Consistent marginals for the spin-½ Heisenberg J₁–J₂–J₃ chain

Each site n ∈ ℤ has a spin Sₙ of length ½ (ħ = 1), and

H = Σₙ [Sₙ·Sₙ₊₁ + Sₙ·Sₙ₊₂ + 0.5 Sₙ·Sₙ₊₃].

Bound the ground-state energy per site, e, by requiring a cluster's density matrix to look translation invariant.

Gaps and percentages come from the printed, rounded numbers, unless stated otherwise.

On S₁…S₆, sharing each term equally among its copies gives

K = (1/5) (S₁·S₂ + S₂·S₃ + S₃·S₄ + S₄·S₅ + S₅·S₆) + (1/4) (S₁·S₃ + S₂·S₄ + S₃·S₅ + S₄·S₆) + (1/6) (S₁·S₄ + S₂·S₅ + S₃·S₆),

whose translates add up to H. The sectors of K begin at −0.60352 for total spin 0 (5 multiplets), −0.480 for 1 (9), −0.026 for 2 (5) and 0.625 for 3 (1). So e ≥ −0.6036 (bounds are verified and rounded outwards). Averaged over translations, the true state has the same reduced density matrix (marginal) on S₁…S₅ and S₂…S₆, and minimizing ⟨K⟩ under that condition raises the bound to −0.5051. To see what matters, each row below requires one more operator to have the same mean on all its copies in the cluster. Each was picked for its gain and simplicity, from up to 13 tried at that step.

operator | copies' means in the previous optimal density matrix | e ≥ | part of the full gain so far | lost if only this row is dropped (from unrounded values)
Sₙ·Sₙ₊₁ | −0.35, 0.19, −0.04, 0.19, −0.35 | −0.5215 | 83% | 26%
Sₙ·Sₙ₊₃ | −0.01, −0.25, −0.01 | −0.5168 | 88% | 14%
(Sₙ·Sₙ₊₁)(Sₙ₊₂·Sₙ₊₃) | 0.123, 0.077, 0.123 | −0.5123 | 93% | 10%
(Sₙ·Sₙ₊₃)(Sₙ₊₁·Sₙ₊₂) | 0.074, 0.117, 0.074 | −0.5053 | 99.8% | 7%

The multipliers of these conditions add terms that cancel between translates. Rounded, they give the certificate

K′ = 0.05 S₁·S₂ + 0.15 S₂·S₃ + 0.6 S₃·S₄ + 0.15 S₄·S₅ + 0.05 S₅·S₆ + 0.25 S₁·S₃ + 0.25 S₂·S₄ + 0.25 S₃·S₅ + 0.25 S₄·S₆ + 0.2 S₁·S₄ + 0.1 S₂·S₅ + 0.2 S₃·S₆ + 0.15 (S₁·S₂)(S₃·S₄) − 0.3 (S₂·S₃)(S₄·S₅) + 0.15 (S₃·S₄)(S₅·S₆) − 0.1 (S₁·S₄)(S₂·S₃) + 0.2 (S₂·S₅)(S₃·S₄) − 0.1 (S₃·S₆)(S₄·S₅).

The sectors of K′ begin at −0.5110 for total spin 0, −0.509 for 1, −0.478 for 2 and 0.625 for 3. So e ≥ −0.5110. The last row's −0.5053 uses the multipliers before rounding, and the full −0.5051 uses all the conditions, in separate certificates.

Matrix-product states of bond dimension χ give e ≤ −0.387 (χ = 2), −0.448 (χ = 4), −0.457 (χ = 8) and −0.460 (χ = 16 to 32). The best product state found has −0.257, so the correlation energy is about 0.203. The table's three lower bounds impose no condition, equal means for the terms of H, and equal marginals. The gap from the third to −0.460 is given relative to the correlation energy.

cluster | states | no condition | terms of H | marginals | gap | time
S₁…S₄ | 16 | −0.770 | −0.75 | −0.75 | 143% | 0.2 s
S₁…S₅ | 32 | −7/12 | −0.552 | −0.552 | 45% | 0.04 s
S₁…S₆ | 64 | −0.6036 | −0.5165 | −0.5051 | 22% | 0.05 s
S₁…S₇ | 128 | −0.541 | −0.505 | −0.505 | 22% | 0.07 s
S₁…S₈ | 256 | −0.562 | −0.505 | −0.505 | 22% | 0.1 s
S₁…S₉ | 512 | −0.519 | −0.485 | −0.478 | 8.9% | 0.3 s
S₁…S₁₀ | 1024 | −0.536 | −0.480 | −0.477 | 8.4% | 4 s

Hence −0.477 ≤ e ≤ −0.460. The lower bound comes from the marginals on S₁…S₁₀, by a separate certificate that is not printed. On S₁…S₁₀, operators outside H close 15% of the gap left at −0.480.

uncertified mean | optimum on 6 spins | on 10 | trial state
Sₙ·Sₙ₊₁ | −0.015 | −0.033 | −0.060
Sₙ·Sₙ₊₂ | −0.491 | −0.446 | −0.394
Sₙ·Sₙ₊₃ | 0.003 | 0.006 | −0.011
(Sₙ·Sₙ₊₁)(Sₙ₊₂·Sₙ₊₃) | 0.105 | 0.108 | 0.126
(Sₙ·Sₙ₊₃)(Sₙ₊₁·Sₙ₊₂) | 0.068 | 0.055 | 0.046

The optimum has entropy 2.00 bits on S₁…S₆ but 2.24 on S₁…S₅, a drop that no translation-invariant state can have. On S₁…S₁₀ the drop is 0.35 bits.

With coefficient g on O = Sₙ·Sₙ₊₃, equal marginals within S₁…S₈ and freshly optimized trial states with χ ≤ 16 give:

g | e ≥ | e ≤ | product state | gap | ⟨O⟩ at the optimum | in the trial state
0.25 | −0.510 | −0.466 | −0.252 | 21% | 0.023 | 0.055
0.5 | −0.505 | −0.460 | −0.257 | 22% | 0.017 | −0.011
0.75 | −0.505 | −0.476 | −0.287 | 15% | −0.210 | −0.135
1 | −0.581 | −0.528 | −0.329 | 27% | −0.345 | −0.270
1.5 | −0.788 | −0.690 | −0.431 | 38% | −0.462 | −0.391